Weighted cluster bounds for the periodic Anderson model on the zigzag ladder at n = 2

Spin-½ electrons move on an infinite one-dimensional lattice. Each site i also has a second orbital, labelled i′. The bonds are of two types:
  α (first neighbours): j–(j+1)
  β (second neighbours): j–(j+2)
Each site has four bonds.

  H = −Σ_bonds t T_ij + Σ_sites [U₂ d_i′ + ε′ n_i′ − v T_ii′],

with T_ij = Σ_σ (c†_iσ c_jσ + h.c.), n_i = n_i↑ + n_i↓ and d_i = n_i↑ n_i↓. Here t = 1, U₂ = 4, ε′ = −2 and v = 2. There are n = 2 electrons per site, and e is the ground-state energy per site. How well do clusters of 2 to 4 sites, and stars, bound e from below?

Bounds are rounded outwards (lower ones down, upper ones up), and levels are rounded down unless marked “about”. Unless stated otherwise, gaps and percentages come from the printed numbers.

Single bonds. Sharing each site's terms equally among its bonds writes H as a sum of two-site operators h.
  α, 1 per cell: h = −T_12 − 0.5(T_11′ + T_22′) + (d_1′ + d_2′) − 0.5(n_1′ + n_2′). With N = 0 to 8 electrons the lowest levels are 0, −0.75 − 0.25√5 ≥ −1.3091, −2.5950, −3.1749, −3.4800, −3.1749, −2.5950, −0.75 − 0.25√5 ≥ −1.3091 and 0.
  β, 1 per cell: the same h as α.
The minima add, so e ≥ −3.48 − 3.48 = −6.9600.

Stars. Give each site its own terms and half of each of its bonds. Its neighbours then enter through a single orbital 2, with hopping ½√(Σt²).
  Σt² = 4 × 1², so h = −T_12 − 2 T_11′ + 4 d_1′ − 2 n_1′, with lowest levels 0, −3.3235, −5.5806, −5.6635, −5.5806, −3.3235 and 0 for N = 0 to 6.
So e ≥ −5.6635.

Upper bounds come from trial states. Uncorrelated sites, filled at random so as to minimize just the on-site terms, have energy about −5.1231. A Hartree–Fock state with no appreciable local spins and about equal densities on all sites gives e ≤ −5.4467. Matrix-product states of bond dimension 16, 40 and 100 give e ≤ −5.5259, −5.5871 and −5.5911. A gap is the distance from a lower bound to −5.5911, relative to the energy −5.1231 + 5.5911 = 0.4680 gained over the uncorrelated sites.

Anderson's clusters. Averaging a ground state over the lattice's symmetries keeps its energy and gives equivalent terms equal means. So if a cluster operator h has the same total coefficient, for each type of term, as one cell of H − μ Σ (n_i + n_i′), then e − 2μ = ⟨h⟩, which is at least the lowest level λ of h over all sectors of particle number and Sᶻ. Each bound has its own best μ, and a cluster's means refer to a mixture of the lowest states of h with the right density. The table gives the lower bound on e when each total is shared equally, and when the shares are optimized.
row | sites | shape | bonds | largest sector | equal weights | optimized | gap | seconds
(a) | 0 1 2 | triangle | 2α 1β | 400 | −6.1494 | −6.0442 | 97% | 0.4
(b) | 0 1 2 3 | two triangles | 3α 2β | 4900 | −5.8799 | −5.8425 | 54% | 10
No row reaches the star bound.

Number the sites as listed, from 1. Row (a) has bonds α 12 23, β 13. In its certificate, at μ = −0.12, h is the sum over rows of the coefficient times the average of the operators.
operators | equal share | mean at equal shares (uncertified) | optimized coefficient, rounded
T_ii′, total −2:
  T_11′, T_33′ | 2/3 | 1.37 | −1.99
  T_22′ | 1/3 | 1.75 | −0.01
d_i′, total 4:
  d_1′, d_3′ | 2/3 | 0.16 | 4.02
  d_2′ | 1/3 | 0.21 | −0.02
n_i′, total −1.88:
  n_1′, n_3′ | 2/3 | 1.03 | −1.89
  n_2′ | 1/3 | 1.06 | 0.01
n_i, total 0.12:
  n_1, n_3 | 2/3 | 0.96 | 0.22
  n_2 | 1/3 | 0.97 | −0.1
The terms that leave no choice add −(T_12 + T_23)/2 − T_13.
With 0, 1, 2, … electrons the lowest levels are about 0.00, −2.05, −4.00, −5.15, −5.786, −5.804, −5.804, −5.804, −5.780, −4.86, −3.57, −1.60, 0.48. The proved minimum gives e ≥ −5.8044 − 0.12 × 2 = −6.0444. A separate certificate, not shown, has less rounded coefficients, and its own minimum over all particle numbers gives −6.0442. Equal weights let ⟨T_22′⟩ exceed ⟨T_11′⟩ by 0.38, and the optimum brings both to about 1.54.

Reweighting (a) gains 0.1052, or 19% of its gap at equal weights. By the unrounded bounds of separate runs, reweighting only T_ii′ gives 57% of that gain, only d_i′ gives 4% and only n_i′ with n_i gives 1%. Reweighting all but T_ii′ gives 8%, all but d_i′ gives 60% and all but n_i′ with n_i gives 63%.

The gap 0.4531 of (a) splits among the terms of H by the difference of their uncertified means:
term | coefficient per site | mean in the bound | in the best trial state | part of the gap
T_ii′ | −2 | 1.53505 | 1.72953 | −0.3890
T_ij on α bonds | −1 | 0.76481 | 0.42461 | 0.3402
T_ij on β bonds | −1 | 0.86921 | 0.42374 | 0.4455
d_i′ | 4 | 0.18891 | 0.18836 | −0.0022
n_i′ | −2 | 1.04785 | 1.01861 | 0.0585
These approximate parts add up to 0.4530.

Result: −5.6635 ≤ e ≤ −5.5911, a gap of 15%. The lower bound comes from the stars, as worked above. The best mean-field energy found, −5.4467, is too high by 0.1444 to 0.2168.